Local-energy lower bounds in the M = 0⁺ sector of a two-dimensional trion X⁻ with masses 1.25 : 1 : 8

Particles 1 and 2 are electrons from different bands, with masses 1.25 and 1, and 3 is a hole of mass 8. They move in a continuous plane with parabolic bands and 1/r potentials. With ħ = e²/ε = 1,
H = p₁²/2.5 + p₂²/2 + p₃²/16 − 1/r₁ − 1/r₂ + 1/r₁₂,
where r₁ and r₂ are measured from particle 3 and p₃ = −p₁ − p₂.
The M = 0⁺ sector has angular momentum 0 and even parity under reflection. Its continuum starts at E∞ = −2.16216216…, the 1s energy of the exciton (1, 3), whose reduced mass is about 1.081. Bound the bottom E₁ of its spectrum from below without knowing any higher level, with gaps relative to |E∞|.

Bounds and the final range are rounded outwards (lower ends down, upper ends up). Gaps come from the printed numbers.

Barta's inequality. Take φ = exp(−S), which needn't be normalizable. Writing ψ = φf gives ⟨H⟩ = ∫ |φ|² Σᵢ|∇ᵢf|²/(2mᵢ) + ⟨Hφ/φ⟩, so E₁ is at least the infimum of the local energy Hφ/φ = V + Σᵢ(ΔᵢS − |∇ᵢS|²)/(2mᵢ). The poles of the potential V cancel if S's slope in each distance is exactly that pair's reduced mass times its attraction, divided by ½ (in a plane), here (40/37) × 1/0.5, (8/9) × 1/0.5 and −(5/9) × 1/0.5. That gives S₀ ≈ 2.16216r₁ + (16/9)r₂ − (10/9)r₁₂ and, with θᵢ the angle at particle i,
Hφ/φ ≈ −5.051 + 1.922 cos θ₁ + 1.975 cos θ₂ − 0.480 cos θ₃.
This is least on a straight line, since a stationary triangle would need all three cosines' coefficients to share a strict sign. With particle 1, 2 or 3 in the middle it is −5.478, −5.584 or −0.674, so E₁ ≥ −5.59. Dropping the repulsion and p₃² gives −4.5, which is better. From above, 126 Hylleraas terms give E₁ ≤ −2.2445.

Cubic corrections. Take S = S₀ + P/(ℓ² + r₁² + r₂²) with ℓ = 1, where the cubic P leaves those slopes unchanged wherever two particles meet. Hφ/φ is concave in P, so the best P solves a convex problem. Its terms were dropped one at a time, always the one least missed on a sample of triangles. The table admits them in the reverse order, and gives the best bound so far:
term added | E₁ ≥ | gap/|E∞|
r₁(r₂² − r₁₂²) | −5.59 | 1.5
r₁₂² | −5.49 | 1.5
r₂(r₁² − r₁₂²) | −4.45 | 1.0
r₁³ | −4.38 | 0.99
r₂³ | −3.7 | 0.67
r₁₂³ | −3.64 | 0.65
[r₁r₂(r₁ + r₂ − r₁₂) + r₁₂(r₁² + r₂²)/2] | −3.38 | 0.53
r₂² | −3.38 | 0.53
r₁² | −3.32 | 0.50
r₁₂(r₁² − r₂²) | −3.31 | 0.49
With all the terms, ℓ = 0.1 gives −4.25, ℓ = 0.3 gives −3.8, ℓ = 0.6 gives −3.5 and ℓ = 3 gives −3.76.

Certificates. Clearing denominators turns Hφ/φ − E into a polynomial of degree 11, and its Bernstein coefficients are checked to be nonnegative on boxes of size and shape that cover all triangles, however large. With P's coefficients rounded, which can cost a little,
P = 0.64r₁₂² − 0.52r₁(r₂² − r₁₂²) − 0.53r₂(r₁² − r₁₂²) proves E₁ ≥ −4.47;
P = 0.71r₁₂² − 0.66r₁³ − 0.65r₂³ − 0.24r₁(r₂² − r₁₂²) − 0.3r₂(r₁² − r₁₂²) proves E₁ ≥ −3.71;
P = 0.37r₁² + 0.32r₂² + 0.58r₁₂² − 1.3r₁³ − 1.3r₂³ − 0.55r₁₂³ − 0.86r₁(r₂² − r₁₂²) − 0.9r₂(r₁² − r₁₂²) + [r₁r₂(r₁ + r₂ − r₁₂) + r₁₂(r₁² + r₂²)/2] proves E₁ ≥ −3.35. On a few triangles, the local energy of S₀ compares as follows with that for the last P, whose three parts use the unrounded slopes:
r₁, r₂, r₁₂ | Hφ/φ for S₀ | S's three slopes | V | terms linear in S | quadratic term | Hφ/φ
0.3, 0.6, 0.3 | −5.5 | 2.13, 1.25, −0.612 | −1.7 | 2.7 | −3.9 | −2.9
0.3, 0.6, 0.9 | −0.7 | 2.25, 1.46, −0.291 | −3.89 | 3.83 | −2.26 | −2.32
0.3, 1.5, 1.2 | −5.5 | 2.21, 0.431, −0.0347 | −3.2 | 3.4 | −2.5 | −2.3
0.3, 1.5, 1.8 | −0.7 | 2.35, 0.563, −0.138 | −3.44 | 3.57 | −2.24 | −2.11
0.6, 0.3, 0.3 | −5.6 | 1.66, 1.73, −0.617 | −1.67 | 2.73 | −3.89 | −2.83
0.9, 1.2, 1.5 | −2.3 | 1.72, 0.817, 0.00720 | −1.28 | 0.24 | −1.75 | −2.79
1.5, 0.6, 1.2 | −4.2 | 0.861, 1.73, −0.0549 | −1.50 | 1.53 | −2.15 | −2.12
1.8, 2.4, 3 | −2.3 | 1.65, 0.636, −0.00531 | −0.64 | −0.03 | −1.48 | −2.15

What holds the cubic bound down at ℓ = 1. The dual optimum (uncertified) is a distribution over the triangles where Hφ/φ is least. Each row merges nearby triangles and shows the heaviest:
weight | r₁, r₂, r₁₂
45% | 0.66, 0.75, 1.28
20% | infinitely large, as 1.00 : 1.00 : ≈ 0 (flat)
13% | 0.278, 0.278, ≈ 0 (flat)
10% | ≈ 0, 0.634, 0.634 (flat)
6% | 0.617, ≈ 0, 0.617 (flat)
4% | infinitely large, as 1.00 : ≈ 0 : 1.00 (flat)
2% | all others

Higher degrees. Take S = S₀ + P/(ℓ² + r₁² + r₂²)ⁿ, with P of degree 2n + 1 and ℓ from a coarse scan:
n | coefficients | ℓ | E₁ ≥ | gap/|E∞| | seconds
1 | 10 | 1 | −3.31 | 0.49 | 0.8
2 | 40 | 1 | −2.453 | 0.096 | 4
3 | 98 | 0.8 | −2.2951 | 0.023 | 20
So −2.2951 ≤ E₁ ≤ −2.2445. The binding energy lies between 0.0823 and 0.1330.